Weighted cluster bounds for the extended Hubbard model on a two-dimensional net with four-rings, hexagons and four sites per cell at n = 3/4

Spin-½ electrons move on an infinite two-dimensional lattice with sites A, B, C and D in each cell. Each cell's bonds, with the far end's cell offset in brackets, are of four types:
  α: A–D, A–B(1,0)
  β: B–D
  γ: C–D, C–B(0,1)
  δ: B–B(0,1), D–D(0,1)
Coordination numbers are 2 for A and C, and 5 for B and D.

  H = Σ_bonds [−t T_ij + V n_i n_j] + Σ_sites U d_i,

with T_ij = Σ_σ (c†_iσ c_jσ + h.c.), n_i = n_i↑ + n_i↓ and d_i = n_i↑ n_i↓. Here t = 1, V = 3 and U = 1. There are n = 3/4 electrons per site, or 3 per cell, and e is the ground-state energy per site. How well do clusters of 2 to 7 sites bound e from below?

Bounds are rounded outwards (lower ones down, upper ones up), and levels are rounded down unless marked “about”. Unless stated otherwise, gaps and percentages come from the printed numbers.

Single bonds. Sharing each site's terms equally among its bonds writes H − μ Σ n_i, with μ = 0.8, as a sum of two-site operators h.
  α, 2 per cell (1 = A, 2 = D): h = −T_12 + 3 n_1 n_2 + 0.5 d_1 + 0.2 d_2 − 0.4 n_1 − 0.16 n_2. With N = 0 to 4 electrons the lowest levels are 0, −0.28 − 0.04√634 ≥ −1.2872, −1.2900, 4.5095 and 11.58.
  β, 1 per cell (1 = B, 2 = D): h = −T_12 + 3 n_1 n_2 + 0.2(d_1 + d_2) − 0.16(n_1 + n_2). The levels are 0, −1.16, 1.28 − 0.2√149 ≥ −1.1614, 4.72 and 11.76.
  γ, 2 per cell (1 = C, 2 = D): the same h as α.
  δ, 2 per cell (1 = B, 2 = B): the same h as β.
A cell has ⟨Σ n_i⟩ = 3, so e ≥ [2 × (−1.29) − 1.1614 + 2 × (−1.29) + 2 × (−1.1614) + 0.8 × 3]/4 ≥ −1.5611.

Upper bounds come from trial states. Uncorrelated sites, filled at random so as to minimize just the on-site terms, have energy 189/64. A Hartree–Fock state in a doubled cell (densities that differ by up to 1.25 on equivalent sites) gives e ≤ −0.0762. Separate strips holding 6/7 of the bonds, in matrix-product states of bond dimension 20, give e ≤ 0.0284. A gap is the distance from a lower bound to −0.0762, relative to the energy 189/64 + 0.0762 ≈ 3.0293 gained over the uncorrelated sites.

Anderson's clusters. Averaging a ground state over the lattice's symmetries keeps its energy and gives equivalent terms equal means. The equivalent sites are B ~ D. So if a cluster operator h has the same total coefficient, for each type of term, as one cell of H − μ Σ n_i, then 4e − 3μ = ⟨h⟩, which is at least the lowest level λ of h over all sectors of particle number and Sᶻ. Each bound has its own best μ, and a cluster's means refer to a mixture of the lowest states of h with the right density. Several clusters (I, II, …) may share h, and then their λ add. In equal sharing, each of them counts once for every symmetric copy that it has per cell. The table gives the lower bound on e when each total is shared equally, and when the shares are optimized. Sites are named by position, so B10 is site B of cell (1,0).
row | sites | shape | bonds | largest sector | equal weights | optimized | gap | seconds
(a) | B00 C00 D00; A00 D00 D01 | path; path | 1β 1γ; 1α 1δ | 9 | −1.2053 | −1.1298 | 35% | 0.1
(b) | A00 C00 D00; B00 D00 B01 | path; path | 1α 1γ; 1β 1δ | 9 | −1.1771 | −1.1126 | 34% | 0.1
(c) | B00 C00 D00 B01; A00 C00 D00 D01 | 4-ring; star | 1β 2γ 1δ; 1α 1γ 1δ | 36 | −0.8557 | −0.7418 | 22% | 0.2
(d) | B00 C00 D00 B01; A00 C00 D00 B01 | 4-ring; path | 1β 2γ 1δ; 1α 2γ | 36 | −1.0786 | −0.8889 | 27% | 0.3
(e) | A00 C00 D00 B01 D01 | 4-ring, one dangling site | 1α 1β 2γ 1δ | 100 | −0.6311 | −0.5344 | 15% | 0.2
(f) | A00 B00 C00 D00 B01 D01 | three 4-rings, one dangling site | 1α 2β 2γ 2δ | 400 | −0.5875 | −0.4589 | 13% | 0.6
(g) | A01 B10 C10 B11 D11 B12 | star | 1α 1β 1γ 2δ | 400 | −0.5660 | −0.5558 | 16% | 0.3
(h) | A01 B10 C10 D10 B11 C11 D11 | three 4-rings, two dangling sites | 1α 2β 3γ 2δ | 1225 | −0.6136 | −0.4551 | 13% | 2
(i) | A01 B10 C10 D10 B11 D11 B12 | three 4-rings, two dangling sites | 1α 2β 2γ 3δ | 1225 | −0.5435 | −0.4221 | 11% | 5
With equal weights (h) loses to some smaller cluster. Optimized, (e) with 5 sites beats every equal-weight row.

Number the sites as listed, from 1. Row (a) has bonds β 13, γ 23 in I and α 12, δ 23 in II. Its optimized weights, at μ = 1.2, round to
  h on I = −T_13 − 2 T_23 − 1.35 d_1 + 3.25 d_3 + d_2 + 3 n_1 n_3 + 6 n_2 n_3 − 0.17 n_1 − 1.69 n_3 − 1.2 n_2.
  h on II = −2 T_12 − 2 T_23 + d_1 + 3.27 d_2 − 3.17 d_3 + 6 n_1 n_2 + 6 n_2 n_3 − 1.2 n_1 − 1.18 n_2 + 0.64 n_3.
With 0, 1, 2, … electrons the lowest levels are about 0.00, −3.63, −3.972, −3.81, −3.967, 12.67, 32.78 on I; 0.00, −3.70, −4.148, −4.04, −4.159, 19.03, 45.62 on II. The proved minima give e ≥ [−3.9719 − 4.1592 + 1.2 × 3]/4 ≥ −1.1328. A separate certificate, not shown, has less rounded coefficients, and its own minima over all particle numbers give −1.1298.

Row (b) has bonds α 13, γ 23 in I and β 12, δ 13 in II. Its optimized weights, at μ = 1.99, round to
  h on I = −2 T_13 − 2 T_23 + d_1 + 1.64 d_3 + d_2 + 6 n_1 n_3 + 6 n_2 n_3 − 1.99 n_1 − 2.23 n_3 − 1.99 n_2.
  h on II = −T_12 − 2 T_13 + 1.92 d_1 − 1.9 d_2 + 0.34 d_3 + 3 n_1 n_2 + 6 n_1 n_3 − 1.2 n_1 − 0.05 n_2 − 0.5 n_3.
The levels are about 0.00, −4.94, −6.906, −6.39, −6.899, 15.20, 39.22 on I; 0.00, −3.08, −3.516, −3.40, −3.505, 13.54, 32.86 on II. The proved minima give e ≥ [−6.9065 − 3.5165 + 1.99 × 3]/4 ≥ −1.1133. A separate certificate with less rounded coefficients gives −1.1126.

Row (e) has bonds α 13, β 45, γ 23 24, δ 35. In its certificate, at μ = 1.8, h is the sum over rows of the coefficient times the average of the operators.
operators | equal share | mean at equal shares (uncertified) | optimized coefficient, rounded
T_ij on γ bonds, total −2:
  T_23 | 1/2 | 0.30 | −1.51
  T_24 | 1/2 | 1.23 | −0.49
d_i on B and D, total 2:
  d_3 | 1/3 | 0.10 | 0.55
  d_4 | 1/3 | 0.29 | 0.52
  d_5 | 1/3 | 0.04 | 0.93
n_i n_j on γ bonds, total 6:
  n_2 n_3 | 1/2 | 0.09 | 3.39
  n_2 n_4 | 1/2 | 0.14 | 2.61
n_i on B and D, total −3.6:
  n_3 | 1/3 | 0.40 | −1.62
  n_4 | 1/3 | 0.92 | −0.92
  n_5 | 1/3 | 0.40 | −1.06
The terms that leave no choice add −2 T_13 − T_45 − 2 T_35 + d_1 + d_2 + 6 n_1 n_3 + 3 n_4 n_5 + 6 n_3 n_5 − 1.8 n_1 − 1.8 n_2.
The levels are about 0.00, −4.87, −7.536, −7.536, −7.535, −7.521, −7.545, 2.78, 13.73, 43.24, 73.60. The proved minimum gives e ≥ [−7.5454 + 1.8 × 3]/4 ≥ −0.5364. A separate certificate with less rounded coefficients gives −0.5344. Equal weights let ⟨T_24⟩ exceed ⟨T_23⟩ by 0.93, and the optimum brings both to about 0.62.

Reweighting (e) gains 0.0967, or 17% of its gap at equal weights. By the unrounded bounds of separate runs, reweighting only T_ij gives 86% of that gain, only n_i gives 47%, only d_i gives 21% and only n_i n_j gives 3%. Reweighting all but T_ij gives 68%, all but n_i gives 96%, all but d_i gives 96% and all but n_i n_j gives 99%.

The gap 0.4582 of (e) splits among the terms of H by the difference of their uncertified means:
term | coefficient per site | mean in the bound | in the best trial state | part of the gap
T_ij on α bonds | −0.5 | 1.018 | 0.716 | 0.151
T_ij on β bonds | −0.25 | 0.593 | 0.097 | 0.124
T_ij on γ bonds | −0.5 | 0.615 | 0.609 | 0.003
T_ij on δ bonds | −0.5 | 0.575 | 0.075 | 0.250
d_i on A | 0.25 | 0.421 | 0.487 | 0.017
d_i on B and D | 0.5 | 0.197 | 0.018 | −0.090
d_i on C | 0.25 | 0.219 | 0.509 | 0.073
n_i n_j on α bonds | 1.5 | 0.129 | 0.131 | 0.003
n_i n_j on β bonds | 0.75 | 0.068 | 0.019 | −0.037
n_i n_j on γ bonds | 1.5 | 0.086 | 0.104 | 0.027
n_i n_j on δ bonds | 1.5 | 0.057 | 0.015 | −0.063

Result: −0.4221 ≤ e ≤ −0.0762, a gap of 11%. The lower bound comes from row (i), by a separate certificate that is not shown.